Sharing the kinetic energy among the terms of the potential 0.5√r + r³

In the continuum in three dimensions, H = −∇² + V(r) (ħ = 1, mass ½), with V(r) = 0.5√r + r³. Bound the lowest level E for ℓ = 1, ℓ = 3 and ℓ = 5 by splitting H into two one-term problems. Errors, in brackets, are relative to the kinetic energy.

Bounds are rounded outwards (lower ones down, upper ones up), and the scaled levels ε are rounded down. Errors come from the printed numbers.

Give each term a share x of T = −∇². The lowest level of a sum is at least the sum of the lowest levels, which by scaling are 0.5^(4/5) x^(1/5) ε for 0.5√r and x^(3/5) ε for r³. Each ε is the level for coefficients of unit size. It depends on λ, where the centrifugal term is (λ² − ¼)/r². Validated node counts bound ε from below. The best shares make ⟨T⟩ equal in the pieces' own ground states. Next, λ²/r² can have its own shares y, so that a piece's kinetic part is proportional to x(−d²/dr² − 1/(4r²)) + yλ²/r², and its own λ is λ√(y/x). The best y make the pieces agree on ⟨1/r²⟩ too. Moments are uncertified, as is a piece's slack, which is its energy in the true state minus its lowest level. Errors are measured from the middle of the true level's interval.

For ℓ = 1, λ = 1.5, and the true level has 6.740771 < E < 6.740772, ⟨T⟩ ≈ 3.77 and ⟨1/r²⟩ ≈ 0.972. With ε = 2.30049 and 6.19185, equal shares give 1.150 + 4.085, or E ≥ 5.23 (40%), and ⟨T⟩ ≈ 0.460 and 4.90. Shares 0.0361 and 0.9639 give 0.67998 + 6.05675, or E ≥ 6.7367 (0.11%), with ⟨T⟩ ≈ 3.77 and 3.77, and ⟨1/r²⟩ ≈ 1.09 and 0.967. With both kinds of share:
term | x | y | own λ | ε | level | ⟨1/r²⟩
0.5√r | 0.024 | 0.0449 | 2.0517 | 2.50683 | 0.68288 | 0.972
r³ | 0.976 | 0.9551 | 1.4839 | 6.1457 | 6.05677 | 0.972
This sums to E ≥ 6.7396 (0.031%), so y removes 71% of the error. The radial function r exp(−½(r/b)²) has ⟨H⟩ ≈ 2.5/b² + 0.604946√b + 4.51352b³. At b = 0.813 that is 3.7823 + 0.5455 + 2.4254, so E ≤ 6.754 (0.35%). The radial function r exp(−½(r/b)^2.2) has ⟨H⟩ ≈ 3.023014/b² + 0.578977√b + 3.37502704b³. At b = 0.895 that is 3.773932 + 0.547738 + 2.419616, so E ≤ 6.74129 (0.014%).

For ℓ = 3, λ = 3.5, and the true level has 12.904676 < E < 12.904677, ⟨T⟩ ≈ 7.43 and ⟨1/r²⟩ ≈ 0.461. With ε = 2.95445 and 12.2734, equal shares give 1.477 + 8.097, or E ≥ 9.57 (45%), and ⟨T⟩ ≈ 0.591 and 9.72. Shares 0.0211 and 0.9789 give 0.78435 + 12.11736, or E ≥ 12.9017 (0.040%), with ⟨T⟩ ≈ 7.43 and 7.43, and ⟨1/r²⟩ ≈ 0.494 and 0.461. With both kinds of share:
term | x | y | own λ | ε | level | ⟨1/r²⟩
0.5√r | 0.013 | 0.0239 | 4.7456 | 3.27111 | 0.788242 | 0.461
r³ | 0.987 | 0.9761 | 3.4806 | 12.2115 | 12.116001 | 0.461
This sums to E ≥ 12.90424 (0.0059%), so y removes 85% of the error. The radial function r³ exp(−½(r/b)^2.2) has ⟨H⟩ ≈ 5.6917011/b² + 0.6737654√b + 7.225917b³. At b = 0.875 that is 7.434059 + 0.630250 + 4.840800, so E ≤ 12.90511 (0.0058%).

For ℓ = 5, λ = 5.5, and the true level has 19.601317 < E < 19.601318, ⟨T⟩ ≈ 11.4 and ⟨1/r²⟩ ≈ 0.314. With ε = 3.44244 and 18.9161, equal shares give 1.72 + 12.48, or E ≥ 14.2 (47%), and ⟨T⟩ ≈ 0.688 and 15.0. Shares 0.0149 and 0.9851 give 0.85247 + 18.74648, or E ≥ 19.5989 (0.021%), with ⟨T⟩ ≈ 11.4 and 11.4, and ⟨1/r²⟩ ≈ 0.330 and 0.314. With both kinds of share:
term | x | y | own λ | ε | level | ⟨1/r²⟩
0.5√r | 0.0084 | 0.0163 | 7.6616 | 3.87388 | 0.855417 | 0.314
r³ | 0.9916 | 0.9837 | 5.4780 | 18.8408 | 18.745682 | 0.314
This sums to E ≥ 19.60109 (0.0020%), so y removes 91% of the error. The radial function r⁵ exp(−½(r/b)^2.2) has ⟨H⟩ ≈ 8.471673/b² + 0.737511√b + 11.734104b³. At b = 0.861 that is 11.427807 + 0.684337 + 7.489613, so E ≤ 19.60176 (0.0039%).